Building Bazley's bound for ¹Σg⁺, ³Σu⁺ and ¹Σu⁺ in Be₂H⁷⁺ (line, R = 1.5 bohr)

Two electrons move in the continuum around fixed nuclei: Be(1), H and Be(2) lie on a line in that order, with spacing R, where R = 1.5. In atomic units Ĥ = h₁ + h₂ + 1/r₁₂, with h = −∇²/2 − 4/r_Be(1) − 1/r_H − 4/r_Be(2). Energies omit the nuclear repulsion, 2·4/1.5 + 16/3 ≈ 10.667. The point group is D∞h, of whose rotations about the z axis only multiples of 45° are used to sort the states. In each of the sectors ¹Σg⁺ (totally symmetric), ³Σu⁺ (transforming like z) and ¹Σu⁺, the levels are E₀ ≤ E₁ ≤ …, with each multiplet counted once. Which configurations carry the lower bound on E₀?

Bounds are rounded outwards (lower ones down, upper ones up), and M's diagonal is rounded up with a margin. Gaps and percentages come from the printed numbers.

The states of h below −2.58 are counted by the eigenvalues above 1 of its Birman–Schwinger kernel. Expanding that in 1518 Sturmians, with a bound on the rest, shows that eigenvalue number 16 is at most 0.974, so there are only 15: 4×σg + 3×σu + 2×πu + πg + δg. Gaussian orbitals |i⟩ approximate those, and 3×σg + πu + πg + 2×σu more, marked °, allow for correlation. Bounds on their residuals prove h ≥ Σ eᵢ|i⟩⟨i| − 2.58(1 − P), where P projects on all 24. These are the main ones used below, with their radius about the centre of charge, their mean inverse distance from each kind of centre (which shows where they sit) and their e:

orbital | √⟨r²⟩ | ⟨1/r_Be(1)⟩ | ⟨1/r_H⟩ | e
1σg | 1.54 | 2.16 | 0.68 | −10.015
1σu | 1.55 | 2.17 | 0.67 | −10.012
2σg | 0.992 | 0.73 | 1.55 | −5.315
2σu | 1.4 | 0.85 | 0.90 | −3.930
3σg | 2.3 | 0.66 | 0.51 | −3.572
3σu | 2.4 | 0.68 | 0.46 | −3.512
5σg° | 1.5 | 1.26 | 1.06 | −2.055
6σg° | 1.9 | 0.85 | 1.50 | −1.505
4σu° | 1.7 | 1.43 | 0.68 | −1.498
5σu° | 2.2 | 1.53 | 0.54 | −1.213
7σg° | 2.0 | 1.51 | 1.07 | −0.831

Without repulsion a configuration has its bare energy, the sum of its e. A state with an electron outside P is only known to lie above −10.015 − 2.58 = −12.595, a ceiling on every bound from these orbitals. Bazley's projection restores part of the repulsion: by Cauchy–Schwarz, 1/r₁₂ is at least the operator that is (Q r₁₂ Q)⁻¹ on a set Q of configurations and 0 elsewhere, so that replacement lowers every level. A bound is set either by an eigenvalue of the matrix inside Q or by something left outside. Q starts from the lowest configuration. Each later step adds the lowest one outside if that holds the bound down, and otherwise the one that gains most at that step. The first few give a certificate: with their bare energies D on a diagonal and a rounded matrix M ≥ Q r₁₂ Q, completing squares in D + M⁻¹ − x leaves as many negative ones as there are eigenvalues below x. That is done with the exact M⁻¹ and shown rounded, without terms under 0.0005, and rounding M and x can leave it a little below the table's row for the same configurations. The conclusions use each table's last row, and not these short certificates.

¹Σg⁺ has 7·8/2 (σg⊗σg) + 5·6/2 (σu⊗σu) + 3·4/2 (πu⊗πu) + 2·3/2 (πg⊗πg) + 1·2/2 (δg⊗δg) = 53 configurations. From above, 64 correlated Gaussians give −19.6786, which leaves 0.3514 to recover from bare (1σg)².

added to Q | its bare energy | bound set by | E₀ ≥ | recovered
(1σg)² | −10.015 − 10.015 = −20.030 | (1σu)² | −20.024 | 1.7%
(1σu)² | −10.012 − 10.012 = −20.024 | Q's matrix | −19.695 | 95.3%
1σu 2σu | −10.012 − 3.930 = −13.942 | Q's matrix | −19.694 | 95.6%
1σu 3σu | −10.012 − 3.512 = −13.524 | Q's matrix | −19.693 | 95.9%
1σu 5σu° | −10.012 − 1.213 = −11.225 | Q's matrix | −19.692 | 96.2%
1σu 4σu° | −10.012 − 1.498 = −11.510 | Q's matrix | −19.692 | 96.2%
1σg 2σg | −10.015 − 5.315 = −15.330 | Q's matrix | −19.691 | 96.5%
all 53 |  | Q's matrix | −19.691 | 96.5%

For the first three, with x = −19.694:

rows of M | rows of M⁻¹, to four decimals | diagonal of D + M⁻¹ − x
1.779  −1.230  −0.171 | 1.0867  0.7482  0.0750 | 0.7507
−1.230  1.780  0.063 | 0.7482  1.0777  0.0325 | 0.7477
−0.171  0.063  1.849 | 0.0750  0.0325  0.5467 | 6.2987

The quadratic form is about 6.299(v₃ + 0.012v₁ + 0.005v₂)² + 0.750(v₁ + 0.997v₂)² + 0.0016v₂². Outside Q nothing is below 1σg 2σg at −15.330, so E₀ ≥ −19.694. Ignoring everything outside Q, (1σg)² alone, with its own ⟨r₁₂⟩, would give the false −20.030 + 1/1.778 ≈ −19.468. Using only M's diagonal would give −19.468, which is 0.2106 above the upper bound.

³Σu⁺ has 7·5 (σg⊗σu) + 3·2 (πu⊗πg) = 41 configurations. From above, 64 correlated Gaussians give −19.6786, which leaves 0.3484 to recover from bare 1σg 1σu.

added to Q | its bare energy | bound set by | E₀ ≥ | recovered
1σg 1σu | −10.015 − 10.012 = −20.027 | Q's matrix | −19.695 | 95.3%
1σg 2σu | −10.015 − 3.930 = −13.945 | Q's matrix | −19.694 | 95.6%
1σu 2σg | −10.012 − 5.315 = −15.327 | Q's matrix | −19.693 | 95.9%
1σu 3σg | −10.012 − 3.572 = −13.584 | Q's matrix | −19.692 | 96.2%
1σu 5σg° | −10.012 − 2.055 = −12.067 | Q's matrix | −19.692 | 96.2%
1σu 6σg° | −10.012 − 1.505 = −11.517 | Q's matrix | −19.691 | 96.4%
1σg 3σu | −10.015 − 3.512 = −13.527 | Q's matrix | −19.691 | 96.4%
all 41 |  | Q's matrix | −19.691 | 96.4%

For the first three, with x = −19.694:

rows of M | rows of M⁻¹, to four decimals | diagonal of D + M⁻¹ − x
3.010  −0.166  0.140 | 0.3345  0.0240  −0.0199 | 0.0015
−0.166  1.891  −0.507 | 0.0240  0.5753  0.1655 | 6.3243
0.140  −0.507  1.742 | −0.0199  0.1655  0.6238 | 4.9908

The quadratic form is about 6.324(v₂ + 0.004v₁ + 0.026v₃)² + 4.986(v₃ − 0.004v₁)² + 0.0013v₁². Outside Q nothing is below 1σu 3σg at −13.584, so E₀ ≥ −19.694, against the table's −19.693.

¹Σu⁺ has 7·5 (σg⊗σu) + 3·2 (πu⊗πg) = 41 configurations. From above, 128 correlated Gaussians give −17.6805, which leaves 2.3465 to recover from bare 1σg 1σu.

added to Q | its bare energy | bound set by | E₀ ≥ | recovered
1σg 1σu | −10.015 − 10.012 = −20.027 | Q's matrix | −18.204 | 77.7%
1σu 2σg | −10.012 − 5.315 = −15.327 | Q's matrix | −18.193 | 78.2%
1σg 2σu | −10.015 − 3.930 = −13.945 | Q's matrix | −18.176 | 78.9%
1σu 5σg° | −10.012 − 2.055 = −12.067 | Q's matrix | −18.161 | 79.5%
1σg 4σu° | −10.015 − 1.498 = −11.513 | Q's matrix | −18.137 | 80.5%
1σu 7σg° | −10.012 − 0.831 = −10.843 | Q's matrix | −18.119 | 81.3%
1σg 5σu° | −10.015 − 1.213 = −11.228 | Q's matrix | −18.097 | 82.3%
all 41 |  | Q's matrix | −17.931 | 89.3%

For the first three, with x = −18.178:

rows of M | rows of M⁻¹, to four decimals | diagonal of D + M⁻¹ − x
0.549  −0.085  −0.076 | 1.8570  0.1278  0.1136 | 0.0080
−0.085  1.713  −0.537 | 0.1278  0.6511  0.1947 | 3.5021
−0.076  −0.537  1.846 | 0.1136  0.1947  0.6030 | 4.8360

The quadratic form is about 4.836(v₃ + 0.023v₁ + 0.040v₂)² + 3.494(v₂ + 0.035v₁)² + 0.0010v₁². Outside Q nothing is below 1σu 3σg at −13.584, so E₀ ≥ −18.178, against the table's −18.176.

Taking out of the full Q every configuration with an orbital of one symmetry lowers the bounds by:

orbitals | ¹Σg⁺ | ³Σu⁺ | ¹Σu⁺
σg | 0.339 (to bare (1σg)²) | 0.336 (to bare 1σg 1σu) | 2.096 (to bare 1σg 1σu)
σu | 0.333 (to bare (1σu)²) | 0.336 (to bare 1σg 1σu) | 2.096 (to bare 1σg 1σu)
πu | under 0.001 | under 0.001 | 0.038
πg | under 0.001 | under 0.001 | 0.038
δg | under 0.001 | unused | unused

The full bounds took 15 s. In the vector that attains each (uncertified), the slack comes from the projected repulsion and from replacing h by e. Those two parts reach from the unrounded bound up to that vector's own true energy, and so need not add up to the gap to the Gaussians' upper bound. That gap is also given relative to the ionization energy (the ion's ground energy, from a separate trial function, less this level's upper bound: −10.009 + 19.678 = 9.669 for ¹Σg⁺, −10.009 + 19.678 = 9.669 for ³Σu⁺, −10.009 + 17.680 = 7.671 for ¹Σu⁺).

sector | leading weights | true − projected repulsion | ⟨h₁ + h₂⟩ − bare | gap
¹Σg⁺ | (1σg)² 0.502, (1σu)² 0.497 | under 0.0002 | 0.0115 | 0.0124 (0.13%)
³Σu⁺ | 1σg 1σu 0.999 | under 0.0002 | 0.0115 | 0.0124 (0.13%)
¹Σu⁺ | 1σg 1σu 0.989, 1σu 2σg 0.0024 | 2.2745 − 2.0210 = 0.2535 | 0.0228 | 0.2505 (3.3%)